A donor in a parabolic well and a perpendicular magnetic field

The confinement has ω_z = 0.25, and B = 0.2 lies along z. In effective atomic units and without spin, H = ½(p + A)² + 0.03125z² − 1/r, with A = (−0.1y, 0.1x, 0). Enclose E, the lowest level with L_z = m = −2 and even parity under z → −z, in the 3D continuum.

Bounds, including intermediate ones, are rounded outwards (lower ones down, upper ones up). Gaps and percentages come from the printed numbers.

In this sector H = H₀ − 1/r with H₀ = ½p² + 0.005ρ² + 0.03125z² − 0.2, where ρ² = x² + y². Its transverse frequency is 0.1. Its spectrum in the sector starts at E₀ = 3·0.1 + 0.5·0.25 − 0.2 = 0.225.

Dropping the harmonic terms leaves the Coulomb level n = 3, so E ≥ −1/18 − 0.2. By the diamagnetic inequality, 0.485(p + A)² − 1/r ≥ −0.5/0.97. The rest of H is at least 0.0246, so E ≥ −0.4909. The tangent 0.005ρ² ≥ 0.1519 − 1.155/ρ² turns |m| = 2 into 1.3 and n into 2.3, so dropping the well in z, E ≥ −0.1427. Giving 0.22p² to the attraction puts its level n = 3 at −(1/18)/0.44. Then H₀ − 0.22p² starts at 0.425·√0.56 − 0.2 ≥ 0.1180. Together, E ≥ −0.0083. From above, the trial function r² e^(−λr) with nℓ = 3d has ⟨H⟩ = 0.5λ² − (1/3)λ − 0.2 + 0.1225/λ², and λ = 0.8 gives E ≤ 0.0448.

To prove E ≥ ε, show that H − ε has no negative eigenvalue. For a share t of the kinetic energy, write H − ε = [t(p² + λ²)/2 − 1/r] + W. The bracket is diagonal in the Sturmians, which are Coulomb functions with the common exponent λ and ⟨1/r⟩ = 1. Its entries are tλn − 1, with n = radial nodes + ℓ + 1, so only the first few are negative. If W ≥ 0, then W ≥ WP(PWP)⁻¹PW for any projector P (Aronszajn), and with P on a few Sturmians that leaves a finite matrix. For one function φ, with w = ⟨s, Wφ⟩ on each Sturmian s, the determinant changes sign, so that one negative eigenvalue is lifted, if ⟨φ, Wφ⟩ + Σw²/(tλn − 1) < 0. Sturmians left out of a table have w = 0.

Take t = 0.3472, λ = 0.9 and ε = 0.0025. Then H₀ − 0.1736p² starts at 0.425·√0.6528 − 0.2 ≥ 0.14338. That is at least ε + tλ²/2 = 0.143116, so W ≥ 0. For the single Sturmian φ with nℓ = 3d,
  Wφ = [1.76256/r − 0.6075 + 0.005ρ² + 0.03125z²]φ.
The table has each operator's element between s and φ at λ = 1. By scaling, w is their sum with the weights −0.6075/0.9 = −0.675, 0.005/0.9³ ≈ 0.0068587 and 0.03125/0.9³ ≈ 0.042867, plus 1.76256 for s = φ.
s (nℓ) | overlap | ρ² | z² | w | tλn − 1 | w²/(tλn − 1)
3d | 3 | 36 | 6 | 0.24168 | −0.06256 | −0.93365
4d | −√6/2 | −18√6 | −3√6 | 0.20929 | 0.24992 | 0.17527
5d | 0 | 36√21/7 | 6√21/7 | 0.33002 | 0.5624 | 0.19366
5g | 0 | −30√7/7 | 30√7/7 | 0.40830 | 0.5624 | 0.29642
6d | 0 | −9√14/7 | −3√14/14 | −0.067365 | 0.87488 | 0.0051870
6g | 0 | 3√70/7 | −3√70/7 | −0.12911 | 0.87488 | 0.019053
The last column and ⟨φ, Wφ⟩ = 0.24168 add up to −0.0024 < 0. That lifts the bracket's only negative entry, so E ≥ 0.0025.

A mixture φ = Σ c·s does better, at t = 0.3, λ = 1 and ε = 0.004. Then H₀ − 0.15p² starts at 0.425·√0.7 − 0.2 ≥ 0.15558. That covers ε + tλ²/2 = 0.154. With ⟨X⟩ for ⟨s, Xφ⟩ at λ = 1,
  w = ⟨s, Wφ⟩ = 0.7·n·c − 0.704⟨1⟩ + 0.005⟨ρ²⟩ + 0.03125⟨z²⟩.
s (nℓ) | c | ⟨1⟩ | ⟨ρ²⟩ | ⟨z²⟩ | w | tλn − 1 | w²/(tλn − 1)
3d | 15 | 48.674 | 660.04 | 96.779 | 3.558 | −0.1 | −126.6
4d | −3 | −28.50 | −893.1 | −121.8 | 3.392 | 0.2 | 57.53
5d | −1 | 0.6125 | 493.2 | 53.33 | 0.2014 | 0.5 | 0.081
5g | −1 | −5.0000 | −313.35 | 148.35 | 3.089 | 0.5 | 19.08
6d | 0 | 2.449 | −34.17 | 11.98 | −1.521 | 0.8 | 2.892
6g | 0 | 1.5811 | 166.70 | −10.170 | −0.5974 | 0.8 | 0.4461
7d | 0 | 0 | −72.974 | −18.055 | −0.9291 | 1.1 | 0.7848
7g | 0 | 0 | −20.10 | −46.64 | −1.558 | 1.1 | 2.207
7i | 0 | 0 | 49.95 | −49.95 | −1.311 | 1.1 | 1.562
8d | 0 | 0 | 21.55 | 4.426 | 0.2461 | 1.4 | 0.043
8g | 0 | 0 | −4.365 | 15.49 | 0.4622 | 1.4 | 0.15
8i | 0 | 0 | −13.35 | 13.35 | 0.3504 | 1.4 | 0.088
Here Σ cw = 39.90 and the last column sums to −41.74. Their total is negative, so E ≥ 0.004.

Now P takes all Sturmians with n ≤ N. The upper bound is Rayleigh–Ritz's in the same shells, with its own λ, and both are checked in interval arithmetic.
N | functions | λ | t | lower | upper | gap/binding | seconds, given λ
3 | 1 | 0.95 | 0.325 | 0.0025 | 0.045 | 0.19 | 0.01
4 | 2 | 0.8 | 0.396 | 0.0035 | 0.032 | 0.13 | 0.01
5 | 4 | 1 | 0.3006 | 0.00505 | 0.0105 | 0.025 | 0.02
7 | 9 | 1 | 0.3003 | 0.005340 | 0.00605 | 0.0032 | 0.02
9 | 16 | 1.2 | 0.232 | 0.005411 | 0.005475 | 2.9e-4 | 0.02
12 | 30 | 1.5 | 0.163 | 0.0054308 | 0.0054344 | 1.6e-5 | 0.03
16 | 56 | 2 | 0.09899 | 0.005433011 | 0.005433088 | 3.5e-7 | 0.04
The binding energy obeys 0.219566912 ≤ E₀ − E ≤ 0.219566989, and relative gaps use its lower end. The earlier lower bounds fall short of the best upper one by 119% (free atom), 226% (diamagnetic inequality), 67% (tangent), 6.3% (shared kinetic energy), 1.3% (one-function projection) and 0.65% (mixture). For a host like GaN (mass 0.22, permittivity 9.5) the energy unit is 66.3 meV, so this level lies about 14.6 meV below E₀ at 25.2 T.

Keeping only the lowest angular momenta, at N = 12 and the same λ, with t searched afresh:
max ℓ | its weight in ψ at N = 16 (uncertified) | lower | upper
2 | 0.95602 | 0.0022 | 0.027
4 | 0.04166 | 0.00531 | 0.0073
6 | 0.00220 | 0.005424 | 0.00558
8 | 1.2e-4 | 0.0054298 | 0.005444

The best Ritz function's moments (uncertified), with the first trial's in brackets, are ⟨1/r⟩ ≈ 0.242 (0.267), ⟨ρ²⟩ ≈ 21.2 (18.8) and ⟨z²⟩ ≈ 1.82 (3.13).

Varying B:
B | E₀ | binding at least | at most
0.07 | 0.16 | 0.14716 | 0.14717
0.14 | 0.195 | 0.19073 | 0.19076
0.2 | 0.225 | 0.21956 | 0.21957
0.28 | 0.265 | 0.25130 | 0.25131

The sector's lowest level of H + gρ² is concave in g, and its slope is the mean ⟨ρ²⟩. So the chords between lower bounds at ±g and E ≤ 0.005433088 enclose that mean.
g | lower at g | lower at −g | mean ≥ | ≤
0.002 | 0.045109935 | −0.041075650 | 19.8 | 23.3
0.0001 | 0.007549545 | 0.003300049 | 21.16 | 21.34
0.00002 | 0.005857607 | 0.005007731 | 21.225 | 21.268
The magnetic moment is −dE/dB = 1 − 0.05⟨ρ²⟩, so it lies between −0.0634 and −0.0612.